A ground-state bootstrap for a spin-½ chain with XZ and X terms

Each site n ∈ ℤ has a spin ½, with Pauli matrices Xₙ, Yₙ, Zₙ, and

H = Σₙ [XₙZₙ₊₁ − 0.25 Xₙ].

Without a trial state, bound ⟨ZₙXₙ₊₂⟩ and the energy per site, e, in every translation-invariant ground state.

Bounds are rounded outwards (lower ones down, upper ones up). Widths and percentages come from the printed bounds.

A ground state is stationary and no local operator A can lower its energy, so ⟨[H, A]⟩ = 0 and ⟨A†[H, A]⟩ ≥ 0. Here

[H, Xₙ] = 2i(Xₙ₋₁Yₙ),
[H, Yₙ] = 2i(−0.25Zₙ − Xₙ₋₁Xₙ + ZₙZₙ₊₁),
[H, Zₙ] = 2i(0.25Yₙ − YₙZₙ₊₁).

A semidefinite program over locally translation-invariant density matrices on three spins gives only ⟨ZₙXₙ₊₂⟩ ≥ −1. Each line adds one equation, or the real part of one inequality, rescaled and with its strings translated to the origin. It was picked for its gain and brevity, from up to 12 violated ones tried at that step. Its value at the previous optimum and the program's new bound follow. Any last steps that gained almost nothing are left out.
- A = 2X₂ − iX₁Y₂: ⟨X₁ − 28X₁Z₂⟩ ≥ 16 (was 0.00), and now ⟨ZₙXₙ₊₂⟩ ≥ −0.630.
- A = Y₁X₂: ⟨Z₁X₂ + 4X₁X₂X₃⟩ = 0 (was −0.44), and now ⟨ZₙXₙ₊₂⟩ ≥ −0.621.
- A = X₁Y₂: ⟨4X₁ + X₁Z₂ − 4X₁Y₂Y₃ − 4X₁Z₂Z₃⟩ = 0 (was −0.33), and now ⟨ZₙXₙ₊₂⟩ ≥ −0.617.

Starting afresh from ⟨ZₙXₙ₊₂⟩ ≤ 1:
- A = 2X₂ − iX₁Y₂: ⟨X₁ − 28X₁Z₂⟩ ≥ 16 (was 0.00), and now ⟨ZₙXₙ₊₂⟩ ≤ 0.602.
- A = Y₁X₂ + 3iZ₁X₂: ⟨5X₁ − 2X₁Z₂⟩ ≥ 3 (was 2.06), and now ⟨ZₙXₙ₊₂⟩ ≤ 0.427.
- A = Y₁Z₂: ⟨4Z₁ + Y₁Y₂ − Z₁Z₂ − 4X₁X₂Z₃ − 4Y₁Y₂Z₃⟩ = 0 (was 2.55), and now ⟨ZₙXₙ₊₂⟩ ≤ 0.320.

Starting afresh from e ≤ 0.802:
- A = X₁Y₂ + 2iY₁Y₂ − 2Y₁Z₂: ⟨33X₁ + 36Z₁ − 8X₁X₂ − 92X₁Z₂ − 16Y₁Y₂ − 4Z₁X₂ − 16X₁X₃ − 16Z₁Z₃ + 32X₁Z₂X₃ + 16Z₁X₂Z₃⟩ ≥ 8 (was −159.88), and now e ≤ 0.440.
- A = 2Z₁ − Y₁Y₂ + 2iY₁Z₂: ⟨3X₁ − 4Z₁ + 2X₁X₂ − 35X₁Z₂ − 4X₁Y₂Y₃ − 8X₁Z₂X₃ − 4X₁Z₂Z₃⟩ ≥ 14 (was −22.88), and now e ≤ −0.189.
- A = 2X₂ − iX₁Y₂ − Z₁X₂: ⟨2X₁ + 4Z₁ − 28X₁Z₂ + Y₁Y₂ + Z₁Z₂ − 4X₁X₂Z₃ − 4Y₁Y₂Z₃⟩ ≥ 16 (was 1.14), and now e ≤ −0.382.

The state may be averaged over complex conjugation and over the Pauli strings that commute with H, which settles many equations. With the remaining ones that fit the window (for single strings A within it), and the inequalities of all A on k adjacent spins, the bounds are as follows. Widths are those of e, relative to the estimate |e| ≈ 0.77561 from the trial state below.

spins | k | equations | ⟨ZₙXₙ₊₂⟩ | e | width / |e| | time
3 | 2 | 7 | −0.579 to 0.034 | −0.793 to −0.685 | 14% | 0.05 s
4 | 3 | 28 | −0.348 to −0.186 | −0.793 to −0.771 | 2.8% | 0.3 s
5 | 3 | 121 | −0.348 to −0.254 | −0.77798 to −0.7714 | 0.85% | 1 s
6 | 3 | 496 | −0.309 to −0.255 | −0.77798 to −0.7734 | 0.59% | 25 s

A matrix-product state of bond dimension 32 has ⟨ZₙXₙ₊₂⟩ = −0.2914 and proves e ≤ −0.77561. On five spins:

conditions | ⟨ZₙXₙ₊₂⟩
equations only | −0.572 to 0.572
equations, k = 1 | −0.518 to 0.572
equations, k = 2 | −0.372 to −0.042
equations, k = 3 | −0.348 to −0.254
e ≤ −0.77561 only | −0.341 to −0.142
equations, k = 3, e ≤ −0.77561 | −0.297 to −0.254

The interval from commutators, of width 0.094, is 2.1 times narrower than the one from the trial energy, of width 0.199. On five spins positivity alone gives e ≥ −0.77982, and commutators raise that to −0.77798, closing about 44% of its gap to −0.77561. Without a trial state, the best bounds are −0.309 ≤ ⟨ZₙXₙ₊₂⟩ ≤ −0.255 and −0.77798 ≤ e ≤ −0.7734. They come from the first table's row for six spins. The programs' certificates are not printed.